Sharing the kinetic energy among the terms of the potential −2/r + r + r⁴

In the continuum in three dimensions, H = −∇² + V(r) (ħ = 1, mass ½), with V(r) = −2/r + r + r⁴. Bound the lowest level E for ℓ = 0, ℓ = 2 and ℓ = 4 by splitting H into three one-term problems. Errors, in brackets, are relative to the kinetic energy.

Bounds are rounded outwards (lower ones down, upper ones up), and the scaled levels ε are rounded down. Errors come from the printed numbers.

Give each term a share x of T = −∇². The lowest level of a sum is at least the sum of the lowest levels, which by scaling are 4ε/x for −2/r, x^(1/3) ε for r and x^(2/3) ε for r⁴. Each ε is the level for coefficients of unit size. It depends on λ, where the centrifugal term is (λ² − ¼)/r². For −1/r, ε = −1/(1 + 2λ)². Validated node counts bound ε from below in the other cases. The best shares make ⟨T⟩ equal in the pieces' own ground states. Next, λ²/r² can have its own shares y, so that a piece's kinetic part is proportional to x(−d²/dr² − 1/(4r²)) + yλ²/r², and its own λ is λ√(y/x). The best y make the pieces agree on ⟨1/r²⟩ too. Moments are uncertified, as is a piece's slack, which is its energy in the true state minus its lowest level. Errors are measured from the middle of the true level's interval.

For ℓ = 0, λ = 0.5, and the true level has 1.4015 < E < 1.4016, ⟨T⟩ ≈ 3.62 and ⟨1/r²⟩ ≈ 5.77. With ε = −0.25, 2.3381 and 3.79967, equal shares give −3.000 + 1.621 + 1.827, or E ≥ 0.44 (27%), and ⟨T⟩ ≈ 9.00, 1.62 and 3.65. Shares 0.531, 0.103 and 0.366 give −1.883 + 1.096 + 1.944, or E ≥ 1.15 (6.9%), with ⟨T⟩ ≈ 3.55, 3.55 and 3.54, and ⟨1/r²⟩ ≈ 7.09, 5.12 and 4.27. With both kinds of share:
term | x | y | own λ | ε | level | ⟨1/r²⟩ | share of slack
−2/r | 0.37 | 0.7306 | 0.70260 | −0.172861 | −1.869 | 5.98 | 62%
r | 0.12 | 0.0754 | 0.39634 | 2.22006 | 1.095 | 5.98 | 2%
r⁴ | 0.51 | 0.194 | 0.30838 | 3.22424 | 2.058 | 5.98 | 36%
This sums to E ≥ 1.28 (3.4%), so y removes 52% of the error. The radial function exp(−½(r/b)²) has ⟨H⟩ ≈ 1.5/b² − 2.25676/b + 1.12838b + 3.75b⁴. At b = 0.656 that is 3.4856 − 3.4402 + 0.7402 + 0.6945, so E ≤ 1.481 (2.2%). The radial function exp(−½(r/b)^1.7) has ⟨H⟩ ≈ 1.10988/b² − 2.00493/b + 1.30655b + 7.55463b⁴. At b = 0.555 that is 3.6032 − 3.6125 + 0.7251 + 0.7168, so E ≤ 1.433 (0.87%).

For ℓ = 2, λ = 2.5, and the true level has 10.35147 < E < 10.35148, ⟨T⟩ ≈ 7.77 and ⟨1/r²⟩ ≈ 0.865. With ε = −1/36, 4.24818 and 10.8424, equal shares give −0.333 + 2.946 + 5.212, or E ≥ 7.82 (33%), and ⟨T⟩ ≈ 1.00, 2.95 and 10.4. Shares 0.12, 0.0777 and 0.8023 give −0.926 + 1.813 + 9.362, or E ≥ 10.24 (1.4%), with ⟨T⟩ ≈ 7.72, 7.78 and 7.78, and ⟨1/r²⟩ ≈ 1.03, 0.922 and 0.843. With both kinds of share:
term | x | y | own λ | ε | level | ⟨1/r²⟩
−2/r | 0.032 | 0.151 | 5.4307 | −0.00710776 | −0.88847 | 0.862
r | 0.057 | 0.0875 | 3.0975 | 4.73598 | 1.82264 | 0.867
r⁴ | 0.911 | 0.7615 | 2.2857 | 10.0108 | 9.40765 | 0.867
This sums to E ≥ 10.3418 (0.12%), so y removes 91% of the error. The radial function r² exp(−½(r/b)^2.2) has ⟨H⟩ ≈ 4.340316/b² − 1.32652/b + 1.62763b + 10.08197b⁴. At b = 0.747 that is 7.77822 − 1.77580 + 1.21584 + 3.13926, so E ≤ 10.3576 (0.079%).

For ℓ = 4, λ = 4.5, and the true level has 19.39576 < E < 19.39577, ⟨T⟩ ≈ 13.4 and ⟨1/r²⟩ ≈ 0.526. With ε = −0.01, 5.79442 and 19.3012, equal shares give −0.12 + 4.02 + 9.28, or E ≥ 13.1 (47%), and ⟨T⟩ ≈ 0.360, 4.02 and 18.6. Shares 0.0547, 0.0549 and 0.8904 give −0.7313 + 2.2023 + 17.8638, or E ≥ 19.334 (0.46%), with ⟨T⟩ ≈ 13.4, 13.4 and 13.4, and ⟨1/r²⟩ ≈ 0.594, 0.553 and 0.521. With both kinds of share:
term | x | y | own λ | ε | level | ⟨1/r²⟩
−2/r | 0.012 | 0.0635 | 10.352 | −0.00212301 | −0.70767 | 0.525
r | 0.035 | 0.0605 | 5.9164 | 6.77295 | 2.21548 | 0.526
r⁴ | 0.953 | 0.876 | 4.3144 | 18.4679 | 17.88461 | 0.526
This sums to E ≥ 19.3924 (0.025%), so y removes 95% of the error. The radial function r⁴ exp(−½(r/b)^2.3) has ⟨H⟩ ≈ 7.87265/b² − 1.085997/b + 1.9245b + 17.21232b⁴. At b = 0.767 that is 13.38228 − 1.41590 + 1.47609 + 5.95691, so E ≤ 19.3994 (0.027%).